The vorticity at which a superconducting disc nucleates in a non-uniform field

The linearized Ginzburg–Landau operator H = (−i∇ − A)² − 6r² acts on the continuum disc r < 1, with ∂ψ/∂r = 0 at r = 1. The field is B = −2 + 12r², plus a line of 0.5 flux quanta at the centre, where ψ vanishes, so A_φ = 0.5/r − r + 3r³. Which angular factor e^(imφ) has the lowest level E, and what is E?

Bounds are rounded outwards (lower ones down, upper ones up). Gaps come from the printed numbers.

The enclosed flux is Φ = 0.5 − r² + 3r⁴ quanta, and sector m has the potential (m − Φ)²/r² − 6r². Since 5/12 ≤ Φ ≤ 2.5, any m < 0 or m > 3 has a higher potential everywhere than the nearer of those two, and can't be lowest. Put x = r² and write the radial function as r^|m − 0.5| f(x). For f > 0 obeying the boundary conditions, a sector's lowest level lies within the range of Hf/f (Barta). When its numerator and denominator are expanded in x^j(1 − x)^(n − j), with n the larger degree, Hf/f is a weighted mean of the ratios of their coefficients. Numerical solutions suggest separating the sectors at −1.

m = 1: Hf = −4x f″ − 6f′ + (1 − 8x − 6x² + 9x³)f, with f′(1) = −(1/4)f(1).
  f = 7 + 6x − 7x² + 2x³, f′ = 6 − 14x + 6x²,
  Hf/f = (−29 + 90x − 181x² + 85x³ + 80x⁴ − 75x⁵ + 18x⁶)/(7 + 6x − 7x² + 2x³).
The ratios are −29/7 ≈ −4.14, −84/48 ≈ −1.75, −166/128 ≈ −1.30, −319/174 ≈ −1.83, −286/129 ≈ −2.22, −108/50 ≈ −2.16, −12/8 ≈ −1.50, all below −1.

m = 0: Hf = −4x f″ − 6f′ − (1 + 2x + 6x² − 9x³)f, with f′(1) = −(1/4)f(1).
  f = 5 − x + x² − 2x³ + x⁴, f′ = −1 + 2x − 6x² + 4x³,
  Hf/f = (1 − 29x + 55x² − 21x³ − 12x⁴ + 19x⁵ − 24x⁶ + 9x⁷)/(5 − x + x² − 2x³ + x⁴).
The ratios are 1/5 ≈ 0.20, −22/34 ≈ −0.65, −98/100 ≈ −0.98, −146/163 ≈ −0.90, −91/158 ≈ −0.58, −7/91 ≈ −0.08, 2/29 ≈ 0.07, −2/4 ≈ −0.50, all above −1.

m = 2: Hf = −4x f″ − 10f′ + (3 − 14x − 6x² + 9x³)f, with f′(1) = −(3/4)f(1).
  f = 6 − 3x² + x³, f′ = −6x + 3x²,
  Hf/f = (18 − 99x² + 99x³ + 4x⁴ − 33x⁵ + 9x⁶)/(6 − 3x² + x³).
The ratios are 18/6 ≈ 3.00, 108/36 ≈ 3.00, 171/87 ≈ 1.97, 63/109 ≈ 0.58, −23/75 ≈ −0.31, −16/27 ≈ −0.59, −2/4 ≈ −0.50, all above −1.

m = 3: Hf = −4x f″ − 14f′ + (5 − 20x − 6x² + 9x³)f, with f′(1) = −(5/4)f(1).
  f = 9 − 5x, f′ = −5,
  Hf/f = (115 − 205x + 46x² + 111x³ − 45x⁴)/(9 − 5x).
The ratios are 115/9 ≈ 12.78, 255/31 ≈ 8.23, 121/39 ≈ 3.10, 48/21 ≈ 2.29, 22/4 ≈ 5.50, all above −1.

So the ground state has m = 1. Polynomials fitted to flatten Hf/f about the numerical energies, checked exactly, for it and for m = 0, which lies about 1.51 higher:
degree | E ≥ | E ≤ | m = 0 level ≥ | ≤ | E's gap/splitting | seconds
3 | −2.31 | −1.53 | −0.68 | −0.20 | 0.52 | 0.01
4 | −1.977 | −1.919 | −0.466 | −0.421 | 0.038 | 0.02
6 | −1.9486 | −1.9460 | −0.4433 | −0.4412 | 0.0017 | 0.02
8 | −1.947326 | −1.947298 | −0.442273 | −0.442256 | 1.9e-5 | 0.02
11 | −1.947311985 | −1.947311926 | −0.442263958 | −0.442263932 | 3.9e-8 | 0.04

The candidate sectors' lowest levels are about −0.442 (m = 0), −1.947 (m = 1), 0.316 (m = 2) and 4.701 (m = 3).

The lowest sector as B is scaled, with the flux line fixed:
factor | m | lower | upper
0.3 | 1 | −2.3046 | −2.3045
0.55 | 1 | −2.2910 | −2.2909
0.85 | 1 | −2.1066 | −2.1065
1 | 1 | −1.9474 | −1.9473
1.1 | 1 | −1.8171 | −1.8170